Charge transfer with three strictly correlated electrons on 7 sites of a triangular lattice

A finite lattice model has three electrons, at most one per site. Along two unit vectors at 60°, the sites are A (3,0), B (1,1), C (2,1), D (3,1), E (1,2), F (2,2), G (0,3):

     A
  B C D
   E F
  G

The Coulomb pair energy 120/r is rounded to w = 120, 69, 60, 45, 40 at squared distances r² = 1, 3, 4, 7, 9. For 0 ≤ x ≤ 0.7 the mean occupations are ρ = A 1 − x, B 0.2 + x, C 0.7 − x, D 0.7 − x, E 0.1 + x, F 0.3, G x. A plan is a mixture of configurations (lists of occupied sites) with these means, and V(x) is the least mean repulsion of any plan.

The pair energies are
   B   C   D   E   F   G
A 69 120 120  60  69  40
B    120  60 120  69  69
C        120 120 120  60
D             69 120  45
E                120 120
F                     69

Lower bounds. For a potential u on the sites, let c be the least of repulsion minus summed u over the 35 configurations. Averaging over a plan gives V(x) ≥ c + Σ u_i ρ_i(x), a line of slope u_B + u_E + u_G − u_A − u_C − u_D. Each u below is optimal at the stated x, and a configuration that attains c is in brackets.
1. At x = 0, u = (140, 80, 191, 140, 80, 89, 0) has c = 249 − 360 = −111 (ABD) and Σuρ = 422.4 − 311x, so V ≥ 311.4 − 311x.
2. At x = 0.7, u = (0, 89, 80, 0, 162, 60, 60) has c = 249 − 251 = −2 (ABE) and Σuρ = 108 + 231x, so V ≥ 106 + 231x.
3. Lines 1 and 2 cross at x ≈ 0.38, where u = (4, 33, 79, 4, 75, 33, 0) has c = 249 − 112 = 137 (ABE) and Σuρ = 86.1 + 21x, so V ≥ 223.1 + 21x.
4. Lines 1 and 3 cross at x ≈ 0.27, where u = (75, 75, 131, 80, 80, 43, 0) has c = 207 − 193 = 14 (ABF) and Σuρ = 258.6 − 131x, so V ≥ 272.6 − 131x.
5. Lines 2 and 3 cross at x ≈ 0.56, where u = (0, 38, 80, 0, 89, 38, 9) has c = 249 − 127 = 122 (ABE) and Σuρ = 83.9 + 56x, so V ≥ 205.9 + 56x.
6. Lines 1 and 4 cross at x ≈ 0.22, where u = (121, 75, 177, 126, 80, 89, 0) has c = 207 − 285 = −78 (ABF) and Σuρ = 382.8 − 269x, so V ≥ 304.8 − 269x.
7. Lines 3 and 4 cross at x ≈ 0.33, where u = (38, 38, 94, 43, 80, 43, 0) has c = 207 − 119 = 88 (ABF) and Σuρ = 162.4 − 57x, so V ≥ 250.4 − 57x.
8. Lines 3 and 5 cross at x ≈ 0.49, where u = (0, 33, 75, 0, 79, 33, 4) has c = 249 − 112 = 137 (ABE) and Σuρ = 76.9 + 41x, so V ≥ 213.9 + 41x.
9. Lines 2 and 5 cross at x ≈ 0.57, where u = (0, 89, 80, 0, 140, 38, 60) has c = 249 − 229 = 20 (ABE) and Σuρ = 99.2 + 209x, so V ≥ 119.2 + 209x.
10. Lines 1 and 6 cross at x ≈ 0.16, where u = (126, 75, 177, 131, 75, 89, 0) has c = 249 − 332 = −83 (ABD) and Σuρ = 390.8 − 284x, so V ≥ 307.8 − 284x.
11. Lines 3 and 8 cross at x = 0.46, where u = (0, 29, 75, 0, 75, 29, 0) has c = 249 − 104 = 145 (ABE) and Σuρ = 74.5 + 29x, so V ≥ 219.5 + 29x.

Upper bounds. At both ends, and wherever the highest line changes, a plan attains it:
x = 0: 0.4 ACD + 0.3 ACF + 0.2 ABD + 0.1 ADE costs 0.4·360 + 0.3·309 + 0.2·249 + 0.1·249 = 311.4.
Lines 1 and 10, x = 3.6/27 = 2/15: 0.3 ACF + 7/30 ADE + 0.2 ABD + 2/15 ACG + 2/15 BCD costs 0.3·309 + (7/30)·249 + 0.2·249 + (2/15)·220 + (2/15)·300 = 4049/15.
Lines 10 and 6, x = 3/15 = 0.2: 0.3 ADE + 0.2 ABF + 0.2 ACG + 0.2 BCD + 0.1 ACF costs 0.3·249 + 0.2·207 + 0.2·220 + 0.2·300 + 0.1·309 = 251.
Lines 6 and 4, x = 32.2/138 = 7/30: 0.3 ABF + 7/30 ADE + 2/15 ACG + 2/15 BCD + 0.1 ACE + 0.1 CDG costs 0.3·207 + (7/30)·249 + (2/15)·220 + (2/15)·300 + 0.1·300 + 0.1·225 = 7261/30.
Lines 4 and 7, x = 22.2/74 = 0.3: 0.3 ABF + 0.2 ACG + 0.2 BDE + 0.1 ACE + 0.1 ADE + 0.1 CDG costs 0.3·207 + 0.2·220 + 0.2·249 + 0.1·300 + 0.1·249 + 0.1·225 = 233.3.
Lines 7 and 3, x = 27.3/78 = 0.35: 0.35 ACG + 0.35 BDE + 0.2 ABF + 0.1 AEF costs 0.35·220 + 0.35·249 + 0.2·207 + 0.1·249 = 230.45.
Lines 3 and 11, x = 3.6/8 = 0.45: 0.4 ABE + 0.2 BDG + 0.2 CFG + 0.1 AEF + 0.05 ACG + 0.05 BDE costs 0.4·249 + 0.2·174 + 0.2·249 + 0.1·249 + 0.05·220 + 0.05·249 = 232.55.
Lines 11 and 8, x = 5.6/12 = 7/15: 13/30 ABE + 7/30 CFG + 0.2 BDG + 1/15 AEF + 1/30 AEG + 1/30 BDE costs (13/30)·249 + (7/30)·249 + 0.2·174 + (1/15)·249 + (1/30)·220 + (1/30)·249 = 6991/30.
Lines 8 and 5, x = 8/15: 0.3 ABE + 0.2 BFG + 1/6 AEG + 1/6 BDE + 0.1 CFG + 1/15 BCG costs 0.3·249 + 0.2·207 + (1/6)·220 + (1/6)·249 + 0.1·249 + (1/15)·249 = 7073/30.
Lines 5 and 9, x = 86.7/153 = 17/30: 0.3 ABE + 0.3 BFG + 2/15 AEG + 2/15 BDE + 0.1 CEG + 1/30 BCG costs 0.3·249 + 0.3·207 + (2/15)·220 + (2/15)·249 + 0.1·300 + (1/30)·249 = 7129/30.
Lines 9 and 2, x = 13.2/22 = 0.6: 0.3 ABE + 0.3 BFG + 0.1 AEG + 0.1 BDE + 0.1 BEG + 0.1 CEG costs 0.3·249 + 0.3·207 + 0.1·220 + 0.1·249 + 0.1·309 + 0.1·300 = 244.6.
x = 0.7: 0.4 BEG + 0.2 ABE + 0.2 BFG + 0.1 AEG + 0.1 BEF costs 0.4·309 + 0.2·249 + 0.2·207 + 0.1·220 + 0.1·309 = 267.7.
Mixing neighbouring plans attains it in between, so V is exact throughout. Its greatest sag below its end-to-end chord is 59.37, and relative to that the largest gap was 63% with 2 lines, 15% with 3, 4.1% with 4 or 5, 3.2% with 6, 1.1% with 7 to 9 and 0.13% with 10.

At a kink two potentials are optimal, so their difference stops a combination of counts n from fluctuating:
x | slope | in every optimal plan
2/15 | −311 → −284 | 14n(FG) + 9n(BE) + 5n(D) = 14, and also n(ACD) = 2
0.2 | −284 → −269 | n(E) − n(AD) = −1
7/30 | −269 → −131 | n(BEG) = 1
0.3 | −131 → −57 | n(EFG) = 1
0.35 | −57 → 21 | 5n(G) − 5n(F) − 10n(C) − 29n(A) − 34n(D) = −34, and also n(AD) = 1
0.45 | 21 → 29 | n(EG) = 1
7/15 | 29 → 41 | n(ACD) = 1
8/15 | 41 → 56 | n(E) − n(AD) = 0
17/30 | 56 → 209 | n(BEG) = 2
0.6 | 209 → 231 | n(EF) = 1
For any bias b between 56 and 209, V(x) − bx is least at x = 17/30.